What does it cost to align the spins of Md²²⁺?

The mendelevium ion Md²²⁺ has 79 electrons and a fixed nucleus, with H = Σᵢ(−½∇ᵢ² − 101/rᵢ) + W (continuum, nonrelativistic, atomic units), where W sums 1/rᵢⱼ over 3081 pairs. Bound the lowest energy E(S) at total spin S = 1/2, 13/2, 25/2, 37/2, 47/2, 59/2, 69/2, 77/2 and 79/2, and compare it with the ground state's, E₀.

Bounds, including those on the percentage cost of full polarization, are rounded outwards (lower ones down, upper ones up). Gaps and percentages come from the printed numbers.

The Hartree–Fock determinant [Xe] 4f¹⁴ 5d¹⁰ 5f ²F° gives E₀ ≤ −31869. A multiplet of spin S or more has a component with 79/2 + S electrons up and 79/2 − S down, which fill levels separately. Without W, shell n holds n² of each at −5100.5/n²:

S | up, by shell | down, by shell | Σ 1/(2n²) | E(S) ≥
1/2 | 1 + 4 + 9 + 16 + 10 | 1 + 4 + 9 + 16 + 9 | 219/50 | −44681
13/2 | 1 + 4 + 9 + 16 + 16 | 1 + 4 + 9 + 16 + 3 | 219/50 | −44681
25/2 | 1 + 4 + 9 + 16 + 22 | 1 + 4 + 9 + 13 | 3477/800 | −44337
37/2 | 1 + 4 + 9 + 16 + 25 + 3 | 1 + 4 + 9 + 7 | 409/96 | −43461
47/2 | 1 + 4 + 9 + 16 + 25 + 8 | 1 + 4 + 9 + 2 | 601/144 | −42576
59/2 | 1 + 4 + 9 + 16 + 25 + 14 | 1 + 4 + 5 | 143/36 | −40521
69/2 | 1 + 4 + 9 + 16 + 25 + 19 | 1 + 4 | 271/72 | −38396
77/2 | 1 + 4 + 9 + 16 + 25 + 23 | 1 | 239/72 | −33862
79/2 | 1 + 4 + 9 + 16 + 25 + 24 | 0 | 17/6 | −28903

This already excludes S = 79/2 for the ground state. Smearing the 79 electrons to Gaussians of width s lowers their repulsion, and their difference from a screening charge (charges q shaped like exp(−r²/a²)) has a positive Coulomb energy. Dropping that square gives Onsager's inequality W ≥ Σᵢu(rᵢ) − D, with u(r) = maxₛ[Σq erf(r/√(a² + s²))/r − 1/(√(2π)s)] and D = ΣΣqq′/√(π(a² + a′²)). That leaves independent electrons, whose lowest levels we add up. In −½∇² − 101/r + u with no condition on the spin, (q, a) = (3.2, 0.019), (13.1, 0.068), (32.6, 0.2), (29.8, 0.5) gives D ≤ 10710.92 and, per electron, the lower bounds 1s² −4534.53, 2s² −823.96, 2p⁶ −802.38, 3s² −231.12, 3p⁶ −219.91, 3d¹⁰ −198.39, 4s² −76.44, 4p⁶ −70.97, 4d¹⁰ −60.57, 4f¹⁴ −46.03, 5s² −31.35, 5p⁶ −28.96, 5d¹⁰ −24.58, 5f −18.95, so E₀ ≥ −21626.89 − 10710.92 ≥ −32338.

Refitting the screening for each S, and taking a determinant of that spin, brackets each excitation energy:

S | determinant | E(S) ≤ | E(S) ≥ | E(S) − E₀
1/2 | [Xe] 4f¹⁴ 5d¹⁰ 5f | −31869 | −32338 | 0 to 469
13/2 | [Kr] 4d¹⁰ 4f¹⁴ 5s² 5p⁵ 5d⁵ 5f⁷ | −31834 | −32300 | 0 to 504
25/2 | [Kr] 4d¹⁰ 4f¹¹ 5s 5p³ 5d⁵ 5f⁷ 5g² 6s 6p³ | −31701 | −32154 | 0 to 637
37/2 | [Kr] 4d⁸ 4f⁷ 5s 5p³ 5d⁵ 5f⁷ 5g⁸ 6s 6p³ | −31458 | −31894 | 0 to 880
47/2 | [Ar] 3d¹⁰ 4s² 4p⁴ 4d⁵ 4f⁷ 5s 5p³ 5d⁵ 5f⁷ 5g⁹ 6s 6p³ 6d⁴ | −31169 | −31586 | 283 to 1169
59/2 | [Ar] 3d⁶ 4s 4p³ 4d⁵ 4f⁷ 5s 5p³ 5d⁵ 5f⁷ 5g⁹ 6s 6p³ 6d⁵ 6f⁵ | −30183 | −30560 | 1309 to 2155
69/2 | [Ne] 3s 3p³ 3d⁵ 4s 4p³ 4d⁵ 4f⁷ 5s 5p³ 5d⁵ 5f⁷ 5g⁹ 6s 6p³ 6d⁵ 6f⁷ 6g² 7s | −28959 | −29290 | 2579 to 3379
77/2 | 1s² 2s 2p³ 3s 3p³ 3d⁵ 4s 4p³ 4d⁵ 4f⁷ 5s 5p³ 5d⁵ 5f⁷ 5g⁹ 6s 6p³ 6d⁵ 6f⁷ 6g⁶ 7s | −25444 | −25704 | 6165 to 6894
79/2 | 1s 2s 2p³ 3s 3p³ 3d⁵ 4s 4p³ 4d⁵ 4f⁷ 5s 5p³ 5d⁵ 5f⁷ 5g⁹ 6s 6p³ 6d⁵ 6f⁷ 6g⁷ 7s | −20783 | −21004 | 10865 to 11555

Here are the certificates for four of these rows. For S = 37/2, (q, a) = (3.5, 0.02), (13, 0.07), (27.3, 0.19), (34.8, 0.55) and D ≤ 9910.84 (the unrounded sum of self-energies near 244, 963, 1565, 878 and cross terms near 705, 564, 250, 1978, 921, 1842). For S = 47/2, (q, a) = (3.2, 0.019), (12.4, 0.067), (25.3, 0.18), (37.2, 0.56) and D ≤ 9493.83 (the unrounded sum of self-energies near 215, 916, 1419, 986 and cross terms near 643, 505, 240, 1843, 923, 1805). For S = 69/2, (q, a) = (3.1, 0.019), (11.8, 0.067), (26.7, 0.24), (36.6, 0.67) and D ≤ 7884.98 (the unrounded sum of self-energies near 202, 829, 1185, 798 and cross terms near 593, 388, 191, 1427, 724, 1549). For S = 79/2, (q, a) = (2.9, 0.029), (10.9, 0.098), (28.5, 0.27), (36.5, 0.72) and D ≤ 6760.52 (the unrounded sum of self-energies near 116, 484, 1200, 738 and cross terms near 349, 343, 166, 1220, 618, 1526). Lower bounds on the filled levels:

subshell | S = 37/2 | S = 47/2 | S = 69/2 | S = 79/2
1s | 1↑ 1↓ −4550.68 | 1↑ 1↓ −4560.64 | 1↑ 1↓ −4620.65 | 1↑ −4735.24
2s | 1↑ 1↓ −840.16 | 1↑ 1↓ −849.33 | 1↑ 1↓ −900.50 | 1↑ −959.21
2p | 3↑ 3↓ −818.53 | 3↑ 3↓ −827.96 | 3↑ 3↓ −881.10 | 3↑ −948.43
3s | 1↑ 1↓ −245.66 | 1↑ 1↓ −253.37 | 1↑ −287.55 | 1↑ −311.71
3p | 3↑ 3↓ −234.60 | 3↑ 3↓ −242.48 | 3↑ −278.24 | 3↑ −305.05
3d | 5↑ 5↓ −213.58 | 5↑ 5↓ −221.75 | 5↑ −261.27 | 5↑ −291.97
4s | 1↑ 1↓ −86.23 | 1↑ 1↓ −91.42 | 1↑ −108.51 | 1↑ −118.64
4p | 3↑ 3↓ −80.86 | 3↑ 1↓ −86.12 | 3↑ −103.76 | 3↑ −114.70
4d | 5↑ 3↓ −70.79 | 5↑ −76.22 | 5↑ −95.16 | 5↑ −107.00
4f | 7↑ −57.09 | 7↑ −62.94 | 7↑ −84.23 | 7↑ −95.87
5s | 1↑ −35.39 | 1↑ −37.90 | 1↑ −45.72 | 1↑ −49.74
5p | 3↑ −32.91 | 3↑ −35.40 | 3↑ −43.27 | 3↑ −47.52
5d | 5↑ −28.36 | 5↑ −30.80 | 5↑ −38.82 | 5↑ −43.20
5f | 7↑ −22.45 | 7↑ −24.84 | 7↑ −32.97 | 7↑ −37.01
5g | 8↑ −16.15 | 9↑ −18.45 | 9↑ −25.78 | 9↑ −29.17
6s | 1↑ −18.17 | 1↑ −19.26 | 1↑ −22.18 | 1↑ −23.54
6p | 3↑ −17.05 | 3↑ −18.11 | 3↑ −20.97 | 3↑ −22.38
6d | empty | 4↑ −16.04 | 5↑ −18.78 | 5↑ −20.15
6f | empty | empty | 7↑ −15.94 | 7↑ −17.07
6g | empty | empty | 2↑ −12.69 | 8↑ −13.41
7s | empty | empty | 1↑ −13.06 | empty

So E(37/2) ≥ −21982.74 − 9910.84 ≥ −31894, E(47/2) ≥ −22091.60 − 9493.83 ≥ −31586, E(69/2) ≥ −21404.17 − 7884.98 ≥ −29290 and E(79/2) ≥ −14243.38 − 6760.52 ≥ −21004. As −31586 > −31869, every ground state of Md²²⁺ has S ≤ 45/2. S = 37/2 is not excluded: its determinant is 411 above the best one, but its gap is 436. Between neighbouring rows the bounds prove E(47/2) < E(59/2), E(59/2) < E(69/2), E(69/2) < E(77/2) and E(77/2) < E(79/2).

Each gap, split by evaluating the steps in the determinant, against its exchange energy X (uncertified):

S | gap | smearing loss | dropped square | the rest | X | gap/X
1/2 | 469 | 204 | 262 | 3 | 484 | 0.97
13/2 | 466 | 202 | 260 | 4 | 484 | 0.96
25/2 | 453 | 196 | 254 | 3 | 478 | 0.95
37/2 | 436 | 187 | 245 | 4 | 472 | 0.92
47/2 | 417 | 177 | 236 | 4 | 469 | 0.89
59/2 | 377 | 159 | 215 | 3 | 451 | 0.84
69/2 | 331 | 137 | 192 | 2 | 439 | 0.75
77/2 | 260 | 104 | 153 | 3 | 408 | 0.64
79/2 | 221 | 81 | 137 | 3 | 383 | 0.58

From S = 1/2 to 79/2 the antiparallel pairs, which no Fermi hole keeps apart, go from 1560 to 0, and the smearing loss from 42% to 21% of X. Full polarization costs between 34.0% and 35.8% of the total binding energy.